Temple's inequality for a Hulthén potential with exponential terms

(a) A particle in three dimensions has H = −∇² + V with V = −1/(e^r − 1) − 10e^(−r) + 10e^(−2r) (ħ²/2m = 1). E₀ is its lowest energy. Enclose E₀ from the mean and variance of H in simple states, with a proved bound on the next level.
(b) As in (a), with V = −1/(e^r − 1) − 16e^(−r) + 10e^(−2r).

Bounds are rounded outwards (lower ones down, upper ones up), ρ is rounded down, and energy variances are rounded up. Gaps and percentages come from the rounded numbers as printed.

(a) The ground state has no node, so work among s states. On u = rψ, with u(0) = 0, H acts as −u″ + Vu. Put z = 1 − e^(−r) ∈ (0, 1), so that z′ = 1 − z and V = −1/z + 1 − 10z + 10z².

Let E₁ be the bottom of the rest of the spectrum in this sector. The Hulthén potential V₀ = −5/z has levels eₙ = −(5 + (n + 1)²)²/(2n + 2)² while (n + 1)² < 5, and a continuum from −5. Since
  z(V − V₀ − 13/3) = 4 − 10z/3 − 10z² + 10z³ = (z − 4/5)²(6 + 10z) + (4/25 − 2z/15) ≥ 0
min–max gives E₁ ≥ −81/16 + 13/3 = −35/48.

If E₁ ≥ ρ, then (H − E₀)(H − ρ) ≥ 0, so a state of mean energy η < ρ and variance σ² gives Temple's bounds η − σ²/(ρ − η) ≤ E₀ ≤ η. Take ρ = −3/4.

For u = φ = z e^(−r/2), (H + 5/4)u = (1/z − 10z + 10z²)φ. Averaging over the normalized φ², ⟨zⁿ⁺¹⟩/⟨zⁿ⟩ = (n + 3)/(n + 4), so ⟨1/z²⟩ = 3, ⟨1/z⟩ = 3/2, ⟨z⟩ = 3/4, ⟨z²⟩ = 3/5, ⟨z³⟩ = 1/2 and ⟨z⁴⟩ = 3/7. Then
  (u, (H + 5/4)u) = ⟨1/z − 10z + 10z²⟩ = 3/2 − 15/2 + 6 = 0
  ‖(H + 5/4)u‖² = ⟨1/z² − 20 + 20z + 100z² − 200z³ + 100z⁴⟩ = 3 − 20 + 15 + 60 − 100 + 300/7 = 6/7
so η = −5/4 and σ² = 6/7. Thus E₀ ≥ −5/4 − (6/7)/(−3/4 + 5/4) = −83/28 > −2.9643.

For u = (1 + z + 7z²/4)φ with φ = z e^(−r), (H + 1)u = (−7/2 + 18z − 49z²/2 − 15z³/2 + 35z⁴/2)φ. Averaging over the normalized φ², ⟨zⁿ⁺¹⟩/⟨zⁿ⟩ = (n + 3)/(n + 5), so ⟨z⟩ = 3/5, ⟨z²⟩ = 2/5, ⟨z³⟩ = 2/7, ⟨z⁴⟩ = 3/14, ⟨z⁵⟩ = 1/6, ⟨z⁶⟩ = 2/15, ⟨z⁷⟩ = 6/55 and ⟨z⁸⟩ = 1/11. Then
  ‖u‖² = ⟨1 + 2z + 9z²/2 + 7z³/2 + 49z⁴/16⟩ = 1 + 6/5 + 9/5 + 1 + 21/32 = 181/32
  (u, (H + 1)u) = ⟨−7/2 + 29z/2 − 101z²/8 − z³/2 − 263z⁴/8 + 35z⁵/8 + 245z⁶/8⟩ = −7/2 + 87/10 − 101/20 − 1/7 − 789/112 + 35/48 + 49/12 = −89/40
  ‖(H + 1)u‖² = ⟨49/4 − 126z + 991z²/2 − 1659z³/2 + 831z⁴/4 + 1995z⁵/2 − 3205z⁶/4 − 525z⁷/2 + 1225z⁸/4⟩ = 49/4 − 378/5 + 991/5 − 237 + 2493/56 + 665/4 − 641/6 − 315/11 + 1225/44 = 9139/9240
so η = −1 + (−89/40)/(181/32) = −1261/905 and σ² = (9139/9240)/(181/32) − (356/905)² < 0.0202. Thus E₀ ≥ −1261/905 − 0.0202/(−3/4 + 1261/905) > −1.4248.

So −1.4248 ≤ E₀ ≤ −1.3933, a gap of 2.3% of the binding energy. Numerically (uncertified) E₀ ≈ −1.39631. On the same scale the lower bounds −2.9643 and −1.4248 miss it by 112% and 2.0%, and the upper bounds −1.2500 and −1.3933 by 10% and 0.22%. Weinstein's η − σ, which is first order in σ, gives only E₀ ≥ −1.5355 for the last state.

(b) Put z = 1 − e^(−r) ∈ (0, 1), so that z′ = 1 − z and V = −1/z − 5 − 4z + 10z².

The Hulthén potential V₀ = −7/z has levels eₙ = −(7 + (n + 1)²)²/(2n + 2)² while (n + 1)² < 7, and a continuum from −7. Since
  z(V − V₀ − 28/5) = 6 − 53z/5 − 4z² + 10z³ = 10z(z − 3/4)² + 11(z − 59/80)² + 109/6400 ≥ 0
min–max gives E₁ ≥ −121/16 + 28/5 = −157/80.

Take ρ = −2.

For u = φ = z e^(−3r/4), (H + 129/16)u = (3/(2z) − 4z + 10z²)φ. Averaging over the normalized φ², ⟨zⁿ⁺¹⟩/⟨zⁿ⟩ = 2(n + 3)/(2n + 9), so ⟨1/z²⟩ = 35/8, ⟨1/z⟩ = 7/4, ⟨z⟩ = 2/3, ⟨z²⟩ = 16/33, ⟨z³⟩ = 160/429 and ⟨z⁴⟩ = 128/429. Then
  (u, (H + 129/16)u) = ⟨3/(2z) − 4z + 10z²⟩ = 21/8 − 8/3 + 160/33 = 423/88
  ‖(H + 129/16)u‖² = ⟨9/(4z²) − 12 + 30z + 16z² − 80z³ + 100z⁴⟩ = 315/32 − 12 + 20 + 256/33 − 12800/429 + 12800/429 = 27035/1056
so η = −129/16 + 423/88 = −573/176 and σ² = 27035/1056 − (423/88)² < 2.5. Thus E₀ ≥ −573/176 − 2.5/(−2 + 573/176) > −5.247.

For u = (1 + 3z/2 + 2z²)φ with φ = z e^(−3r/2), (H + 4)u = (−11/4 + 177z/8 − 77z²/2 + 7z³ + 20z⁴)φ. Averaging over the normalized φ², ⟨zⁿ⁺¹⟩/⟨zⁿ⟩ = (n + 3)/(n + 6), so ⟨z⟩ = 1/2, ⟨z²⟩ = 2/7, ⟨z³⟩ = 5/28, ⟨z⁴⟩ = 5/42, ⟨z⁵⟩ = 1/12, ⟨z⁶⟩ = 2/33, ⟨z⁷⟩ = 1/22 and ⟨z⁸⟩ = 5/143. Then
  ‖u‖² = ⟨1 + 3z + 25z²/4 + 6z³ + 4z⁴⟩ = 1 + 3/2 + 25/14 + 15/14 + 10/21 = 35/6
  (u, (H + 4)u) = ⟨−11/4 + 18z − 173z²/16 − 13z³/2 − 93z⁴/2 + 44z⁵ + 40z⁶⟩ = −11/4 + 9 − 173/56 − 65/56 − 155/28 + 11/3 + 80/33 = 787/308
  ‖(H + 4)u‖² = ⟨121/16 − 1947z/16 + 44881z²/64 − 13937z³/8 + 1682z⁴ + 346z⁵ − 1491z⁶ + 280z⁷ + 400z⁸⟩ = 121/16 − 1947/32 + 44881/224 − 9955/32 + 4205/21 + 173/6 − 994/11 + 140/11 + 2000/143 = 45091/32032
so η = −4 + (787/308)/(35/6) = −19199/5390 and σ² = (45091/32032)/(35/6) − (2361/5390)² < 0.0495. Thus E₀ ≥ −19199/5390 − 0.0495/(−2 + 19199/5390) > −3.594.

So −3.594 ≤ E₀ ≤ −3.561, a gap of 0.92% of the binding energy. Numerically (uncertified) E₀ ≈ −3.5733. On the same scale the lower bounds −5.247 and −3.594 miss it by 47% and 0.58%, and the upper bounds −3.255 and −3.561 by 8.9% and 0.34%. Weinstein's η − σ, which is first order in σ, gives only E₀ ≥ −3.785 for the last state.